Bounds from closed walks for the Hubbard model on a chain with four-rings and four sites per cell at n = 1

Spin-½ electrons move on an infinite one-dimensional lattice with sites A, B, C and D in each cell. Each cell's bonds, with the far end's cell offset in brackets, are of three types:
  α: A–B, A–D, B–C, C–D
  β: B–B(1), D–D(1)
  γ: B–D(1)
Coordination numbers are 2 for A and C, and 5 for B and D.

  H = −Σ_bonds t T_ij + Σ_sites U d_i,

with T_ij = Σ_σ (c†_iσ c_jσ + h.c.), n_i = n_i↑ + n_i↓ and d_i = n_i↑ n_i↓. Here t = 1 and U = 16. There is n = 1 electron per site, and e is the ground-state energy per site. What do closed walks prove about e and ⟨d⟩?

Bounds are rounded outwards (lower ones down, upper ones up). Gaps come from the printed bounds, as does the percentage after “at least”, which is rounded down.

The Langer–Mattis bound. The lattice is bipartite, so averaging over particle–hole conjugation makes every ⟨n_iσ⟩ = ½. Then b_iσ = (2n_i,−σ − 1)c_iσ has {b, b†} = 1 and ⟨{c, b†}⟩ = 0, so c and b obey Pauli's principle as two orbitals would. Since d = (c†b + b†c)/4 + n_σ/2, H is quadratic in them apart from U/4 per site, and a level ε of the hopping matrix gives the block [[ε, 2], [2, 0]] for each spin. Filling the negative levels gives
  e ≥ 4 − avg √(ε² + 16),
where avg is the mean over that matrix's spectrum. The Fermi sea in a staggered magnetic field ±Δ has ⟨d_i⟩ = ¼ − m_i², m_i being its staggered shift of ⟨n_i↑⟩. With |U|m² ≥ 2Δm − Δ²/|U|,
  e ≤ 4 + Δ²/16 − avg √(ε² + Δ²).

At wave number k the levels solve ε⁴ + (4 cos k)ε³ − (3 − 2 cos 2k)ε² − (4 cos k)ε = 0. Let w count the walks of j steps to each site. Then Σw², averaged over the start, is M_2j = avg ε^2j.
  From A (and likewise C), by j:
    1: 1 on B, D. Σw² = 2.
    2: 2 on B(−1), A, C, D(1); 1 on D(−1), B(1). Σw² = 18.
    3: 9 on B, D; 3 on B(−2), A(−1), C(−1), A(1), C(1), D(2); 1 on D(−2), B(2). Σw² = 218.
    4: 27 on B(−1), D(1); 19 on D(−1), B(1); 18 on A, C; 4 on B(−3), A(−2), C(−2), A(2), C(2), D(3); 1 on D(−3), B(3). Σw² = 2926.
    5: 109 on B, D; 58 on B(−2), D(2); 46 on A(−1), C(−1), A(1), C(1); 32 on D(−2), B(2); 5 on B(−4), A(−3), C(−3), A(3), C(3), D(4); 1 on D(−4), B(4). Σw² = 41154.
    6: 368 on B(−1), D(1); 291 on D(−1), B(1); 218 on A, C; 105 on B(−3), D(3); 90 on A(−2), C(−2), A(2), C(2); 48 on D(−3), B(3); 6 on B(−5), A(−4), C(−4), A(4), C(4), D(5); 1 on D(−5), B(5). Σw² = 594534.
  From B (and likewise D), by j:
    1: 1 on B(−1), A, C, B(1), D(1). Σw² = 5.
    2: 5 on B; 4 on D; 2 on A(1), C(1), D(2); 1 on B(−2), A(−1), C(−1), B(2). Σw² = 57.
    3: 15 on D(1); 12 on B(−1), B(1); 9 on A, C; 7 on D(−1); 3 on A(2), C(2), D(3); 1 on B(−3), A(−2), C(−2), B(3). Σw² = 755.
    4: 57 on B; 52 on D; 36 on D(2); 27 on A(1), C(1); 22 on B(−2), B(2); 19 on A(−1), C(−1); 10 on D(−2); 4 on A(3), C(3), D(4); 1 on B(−4), A(−3), C(−3), B(4). Σw² = 10549.
    5: 199 on D(1); 169 on B(−1), B(1); 122 on D(−1); 109 on A, C; 70 on D(3); 58 on A(2), C(2); 35 on B(−3), B(3); 32 on A(−2), C(−2); 13 on D(−3); 5 on A(4), C(4), D(5); 1 on B(−5), A(−4), C(−4), B(5). Σw² = 151743.
Carried on to j = 6, this gives M_2 = (2 × 2 + 2 × 5)/4 = 3.5, M_4 = (2 × 18 + 2 × 57)/4 = 37.5, M_6 = (2 × 218 + 2 × 755)/4 = 486.5, M_8 = (2 × 2926 + 2 × 10549)/4 = 6737.5, M_10 = 96448.5 and M_12 = 1409266.5.

In x = ε², the square root has negative even derivatives and positive odd ones. So Gauss's quadrature overestimates its mean, and Radau's, with an extra node at x = 0, underestimates it.
  One Gauss node, at M_2: e ≥ 4 − √(3.5 + 16) ≥ −0.4159.
  One Radau node, at M_4/M_2 = 75/7 with weight M_2²/M_4 = 49/150, and Δ = 7.8: 4 + 3.8025 − (101/150) × 7.8 − (49/150)√(75/7 + 60.84) gives e ≤ −0.2127.
More nodes are zeros of the orthogonal polynomials P_(j+1) = εP_j − a_j P_(j−1), with a_j = 3.5, 101/14, 2372/707, 235522/59893, ≈4.1198, ≈4.1204. Numbers marked ≈ are rounded from exact fractions, which the later steps use. An equation with ≈ has rounded coefficients, and the nodes solve the exact one. Each sum is of weight × square root, and its bound is certified from unrounded values.
  Gauss, to M_6: 101x² − 1421x + 1186 = 0 at 0.89106 and 13.17825; 0.78767 × 4.10987 + 0.21233 × 5.40169 ≈ 4.38416, so e ≥ −0.3842.
  Radau, to M_8, Δ = 7.8: 593x² − 10675x + 31948 = 0 at 3.79124 and 14.21045; 0.52658 × 7.80000 + 0.30977 × 8.03936 + 0.16365 × 8.66317 ≈ 8.01540, so e ≤ −0.2129.
  Gauss, to M_10: x³ − 22.122x² + 111.84x − 48.377 ≈ 0 at 0.47651, 6.87252 and 14.77247; 0.69191 × 4.05913 + 0.17480 × 4.78252 + 0.13329 × 5.54729 ≈ 4.38394, so e ≥ −0.3840.
  Radau, to M_12, Δ = 7.8: x³ − 26.242x² + 186.01x − 270.36 ≈ 0 at 1.95010, 9.16558 and 15.12619; 0.43235 × 7.80000 + 0.32794 × 7.92402 + 0.12841 × 8.36693 + 0.11130 × 8.71586 ≈ 8.01541, so e ≤ −0.2129.
Walks of 16, 24 or 32 steps give −0.3840 ≤ e ≤ −0.2129, in <0.1 s. By Radau's rule the lower formula is at most −0.3839.

Anderson's bound instead spreads one cell of H − μN over equivalent terms of an operator h on the sites B0 A1 B1 C1 D1 D2, numbered from 1, and takes its lowest level over all particle numbers. Sites are named by position, so B1 is site B of cell 1. The best weights, at μ = 8, round to
  h = −4(T_23 + T_25 + T_34 + T_45)/4 − 2(T_13 + T_56)/2 − (T_15 + T_36)/2 + 32(d_2 + d_4)/2 + 1.01(d_1 + d_6)/2 + 30.99(d_3 + d_5)/2 − 16(n_2 + n_4)/2 − 0.51(n_1 + n_6)/2 − 15.49(n_3 + n_5)/2.
With 0, 1, 2, … electrons the lowest levels are about 0.00, −9.99, −19.01, −26.00, −32.55, −33.14, −33.417, −33.15, −32.55, −26.01, −19.02, −9.99, 0.00. The proved minimum gives e ≥ [−33.4168 + 8 × 4]/4 = −0.3542.
Below, U varies, and the best bounds' gap is relative to |upper bound|.
U | Langer–Mattis | cluster | upper bound | gap
4 | −0.8542 | −0.9116 | −0.6563 | 30%
8 | −0.6175 | −0.6098 | −0.3967 | 54%
16 | −0.3840 | −0.3542 | −0.2129 | 66%
32 | −0.2105 | −0.1849 | −0.1086 | 70%
64 | −0.1083 | −0.0932 | −0.0545 | 71%
The cluster is better at U = 8, 16, 32 and 64. At large U the two formulas tend to −7/|U| and −3.5/|U|.

At U = 16, a matrix-product state of bond dimension 100 improves the upper bound to −0.2494, so at least 21% of the gap between the two 32-step bounds lies on the upper side. Thus −0.3542 ≤ e ≤ −0.2494. The lower bound comes from the cluster, as worked above. Since e is concave in U with slope ⟨d⟩, the chord to U = 32 gives ⟨d⟩ ≥ (−0.1849 + 0.2494)/16 ≥ 0.004, and that to U = 8 gives ⟨d⟩ ≤ (−0.2494 + 0.6098)/8 ≤ 0.046. Uncertified, the lower formula's slope is 0.019, and the best trial state has 0.014.